16 free fermions in a polyomino of 16 squares

· A B C D
E F G H I
J K L · M
N O P · ·

A to P are unit squares. Spinless fermions fill the lowest 16 levels λₙ of the continuum −∇² in their union, which has hard walls. Bound each level and the total energy. Do these levels obey Pólya's conjecture?

Bounds are rounded outwards (lower ones down, upper ones up), and the levels' ratios to Pólya's bound are rounded down. Gaps and percentages come from the printed bounds.

With area 16, the Li–Yau bound on the sum is 2π×16²/16 ≥ 100.5. Cutting the region into rectangles, and freeing each side that isn't entirely wall, lowers every level. A rectangle's levels are π² times the sum of (half-waves/length)² along x and y:

piece | size | hard on | levels/π²
ABCDFGHI | 4×2 | right, top | (1/8)² + (1/4)² = 5/64; (3/8)² + (1/4)² = 13/64; (5/8)² + (1/4)² = 29/64; (1/8)² + (3/4)² = 37/64; (3/8)² + (3/4)² = 45/64; (7/8)² + (1/4)² = 53/64; (5/8)² + (3/4)² = 61/64; (7/8)² + (3/4)² = 85/64; (9/8)² + (1/4)² = 85/64; too high: (1/8)² + (5/4)² = 101/64
E | 1×1 | left, top | (1/2)² + (1/2)² = 1/2; too high: (1/2)² + (3/2)² = 5/2
JKLNOP | 3×2 | left, right, bottom | (1/3)² + (1/4)² = 25/144; (2/3)² + (1/4)² = 73/144; (1/3)² + (3/4)² = 97/144; (2/3)² + (3/4)² = 145/144; 1 + (1/4)² = 17/16; too high: 1 + (3/4)² = 25/16
M | 1×1 | left, right, bottom | 1 + (1/2)² = 5/4; too high: 1 + (3/2)² = 13/4

Hard partitions raise every level:

piece | size | levels/π²
AB | 2×1 | (1/2)² + 1 = 5/4; 1 + 1 = 2; too high: (3/2)² + 1 = 13/4
CDHI | 2×2 | (1/2)² + (1/2)² = 1/2; (1/2)² + 1 = 5/4; 1 + (1/2)² = 5/4; 1 + 1 = 2; too high: (1/2)² + (3/2)² = 5/2
EFGJKLNOP | 3×3 | (1/3)² + (1/3)² = 2/9; (1/3)² + (2/3)² = 5/9; (2/3)² + (1/3)² = 5/9; (2/3)² + (2/3)² = 8/9; (1/3)² + 1 = 10/9; 1 + (1/3)² = 10/9; (2/3)² + 1 = 13/9; 1 + (2/3)² = 13/9; (1/3)² + (4/3)² = 17/9; (4/3)² + (1/3)² = 17/9; 1 + 1 = 2; too high: (2/3)² + (4/3)² = 20/9
M | 1×1 | 1 + 1 = 2; too high: 1 + 2² = 5

Crouzeix–Raviart levels μₙ on triangles of diameter at most h give 1/λₙ ≤ 1/μₙ + (0.1893h)² (Liu). This proves λ₁₈ ≥ 18.6, which lets the Lehmann–Goerisch method turn 17 piecewise polynomial Ritz functions into lower bounds. Level by level, there are four lower bounds and two upper ones:

n | ≥ cut | ≥ enclosing 5×4 box | ≥ Liu | ≥ Lehmann | ≤ Ritz | ≤ partitioned
1 | 0.77 | 1.01 | 1.76 | 1.77880 | 1.77881 | 2.20
2 | 1.71 | 2.19 | 3.01 | 3.02883 | 3.02885 | 4.94
3 | 2.00 | 2.86 | 4.31 | 4.34168 | 4.34169 | 5.49
4 | 4.47 | 4.04 | 5.29 | 5.33377 | 5.33379 | 5.49
5 | 4.93 | 4.16 | 6.26 | 6.30099 | 6.30100 | 8.78
6 | 5.00 | 5.94 | 7.69 | 7.76947 | 7.76950 | 10.97
7 | 5.70 | 6.02 | 8.54 | 8.62961 | 8.62964 | 10.97
8 | 6.64 | 6.93 | 9.97 | 10.09127 | 10.09133 | 12.34
9 | 6.93 | 7.13 | 10.61 | 10.72906 | 10.72913 | 12.34
10 | 8.17 | 8.78 | 10.92 | 11.03868 | 11.03874 | 12.34
11 | 9.40 | 9.10 | 12.25 | 12.38889 | 12.38897 | 14.26
12 | 9.93 | 10.26 | 12.69 | 12.85869 | 12.85877 | 14.26
13 | 10.48 | 10.48 | 13.88 | 14.07799 | 14.07812 | 18.65
14 | 12.33 | 11.44 | 14.93 | 15.14959 | 15.14977 | 18.65
15 | 13.10 | 11.86 | 15.96 | 16.20596 | 16.20659 | 19.74
16 | 13.10 | 12.33 | 16.94 | 17.19586 | 17.19776 | 19.74

Below, bracketing sums the cut and partitioned columns, and the finer Liu row and the last row sum theirs. The other rows are separate runs. Rows with a polynomial degree use Lehmann–Goerisch and Ritz, on meshes that are plain or graded towards the re-entrant corners. Liu's totals are compared with the last upper bound.

method | size | total ≥ | total ≤ | gap/upper | time
bracketing | 4 and 4 pieces | 114 | 192 | 41% | –
Liu, h = 0.50 | 364 edges | 133.1 | – | 15% | 60 ms
Liu, h = 0.13 | 6064 edges | 155.0 | – | 1.2% | 0.7 s
degree 2 | 109 functions | no bound, as Ritz value 17 is 19.74 | 163.9 | – | 9 ms
degree 3 | 259 functions | 152.8 | 157.6 | 3.0% | 30 ms
degree 3, graded | 565 functions | 154.9 | 157.3 | 1.5% | 50 ms
degree 5, graded | 2491 functions | 156.9191 | 156.9225 | 0.0022% | 0.1 s

Pólya's λₙ ≥ 4πn/16 holds for all 16: in order, the levels are at least 2.26, 1.92, 1.84, 1.69, 1.60, 1.64, 1.56, 1.60, 1.51, 1.40, 1.43, 1.36, 1.37, 1.37, 1.37, 1.36 times as high. Summed, it would give 106.8, or 68% of the last upper bound.